One- and two-photon Jaynes–Cummings model: lowest level of a sector

A doublet (σz = ±1, σ₊ = σ₋† = |↑⟩⟨↓|) couples to an untruncated oscillator a. In units of a's quantum,
H = a†a + 0.1σz + 0.1(a²σ₊ + a†²σ₋) + 0.6(aσ₊ + a†σ₋).
Enclose the lowest energy E among the states that H connects to |1,↓⟩ (one quantum).

Bounds are rounded outwards (lower ones down, upper ones up). Gaps, misses and percentage errors come from the printed numbers.

a²σ₊ annihilates |1,↓⟩, and aσ₊ and a†²σ₋ alternately generate |1,↓⟩, |0,↑⟩, |2,↓⟩, |1,↑⟩, |3,↓⟩, …. In this chain d(n) = ⟨n|H|n⟩ and β(n) = ⟨n−1|H|n⟩², counting sites from 0.
|j+1,↓⟩: d(2j) = (j+1) − 0.1 = j + 0.9, β(2j) = 0.01j(j+1).
|j,↑⟩: d(2j+1) = j + 0.1, β(2j+1) = 0.36(j+1).
Thus d = 0.9, 0.1, 1.9, 1.1, 2.9, 2.1, 3.9, 3.1, … and β = 0, 0.36, 0.02, 0.72, 0.06, 1.08, 0.12, 1.44, ….

For any weight q > 0, a link can lower the energy by at most qψ(n)² + (β/q)ψ(n−1)², by a completed square. So H ≥ diag R, with R(n) = d(n) − q(n) − β(n+1)/q(n+1) and q(0) = 0. The weights q(2j) = 0.5(j+1) and q(2j+1) = 0.32(j+1) give, for n ≥ 1,
R(2j) = j + 0.9 − 0.5(j+1) − 1.125 = 0.5j − 0.725,
R(2j+1) = j + 0.1 − 0.32(j+1) − 0.02(j+1) = 0.66j − 0.24.
So R = −0.225, −0.24, −0.225, 0.42, 0.275, … and E ≥ R(1) = −0.24.

Now keep sites 0 to 3 exact. For the tail, q(2j) = 0.625(j+1) and q(2j+1) = 0.625(j+1) give, for n ≥ 1,
R(2j) = j + 0.9 − 0.625(j+1) − 0.576 = 0.375j − 0.301,
R(2j+1) = j + 0.1 − 0.625(j+1) − 0.016(j+1) = 0.359j − 0.541.
Beyond site 3, R(n) ≥ R(5) = 0.177 ≥ x = −0.232, so there the pivots of H − x, eliminated inwards by p(n) = d(n) − x − β(n+1)/p(n+1), are at least q(n). From q(4) = 1.875, rounding down:
p(3): 1.332 − 0.06/1.875 → 1.3
p(2): 2.132 − 0.72/1.3 → 1.578
p(1): 0.332 − 0.02/1.578 → 0.319
p(0): 1.132 − 0.36/0.319 → 0.003
All are positive, so E ≥ −0.232. The state ψ = (11, −20, 2, −1) has Σψ² = 526 and Σdψ² = 108.9 + 40 + 7.6 + 1.1 = 157.6, and the links subtract 2(220√0.36 + 40√0.02 + 2√0.72) ≥ 278.7, so ⟨H⟩ ≤ (157.6 − 278.7)/526 ≤ −0.23.

The coupling lowers the level by S = d(1) − E ≈ 0.331. Each row is a separate certificate, whose pivots keep more digits than the worked ones.
last site kept | lower (pivots) | upper (chain cut there) | gap/S | time
1 | −0.234 | −0.221 | 0.039 | 4 ms
2 | −0.2312 | −0.2284 | 0.0085 | 3 ms
3 | −0.230990 | −0.230907 | 2.5e-4 | 3 ms
4 | −0.230968 | −0.230956 | 3.6e-5 | 3 ms
5 | −0.23096508 | −0.23096485 | 6.9e-7 | 3 ms
6 | −0.230965009 | −0.230964987 | 6.6e-8 | 3 ms

The bound −0.24 misses by 2.7% of S, of which 56% is ⟨R⟩ − R(1) and 44% the dropped squares. Uncertified, ⟨a†a⟩ ≈ 0.233 and ⟨σz⟩ ≈ 0.552.

Second-order perturbation theory about site 1 gives 0.1 − 0.36/0.8 − 0.02/1.8 ≈ −0.361, which is too low by 39% of S.

With the couplings scaled by λ, new round weights, and the miss and S taken from each row's upper bound:
λ | bound from the least R | E | its miss/S
0.25 | 0.06875 | [0.07212, 0.07213] | 12%
0.5 | −0.00500 | [−0.00259, −0.00258] | 2.4%
1.5 | −0.5450 | [−0.5082, −0.5081] | 6.1%
2 | −0.8800 | [−0.8127, −0.8126] | 7.4%
3 | −3.15 | [−1.55, −1.54] | 98%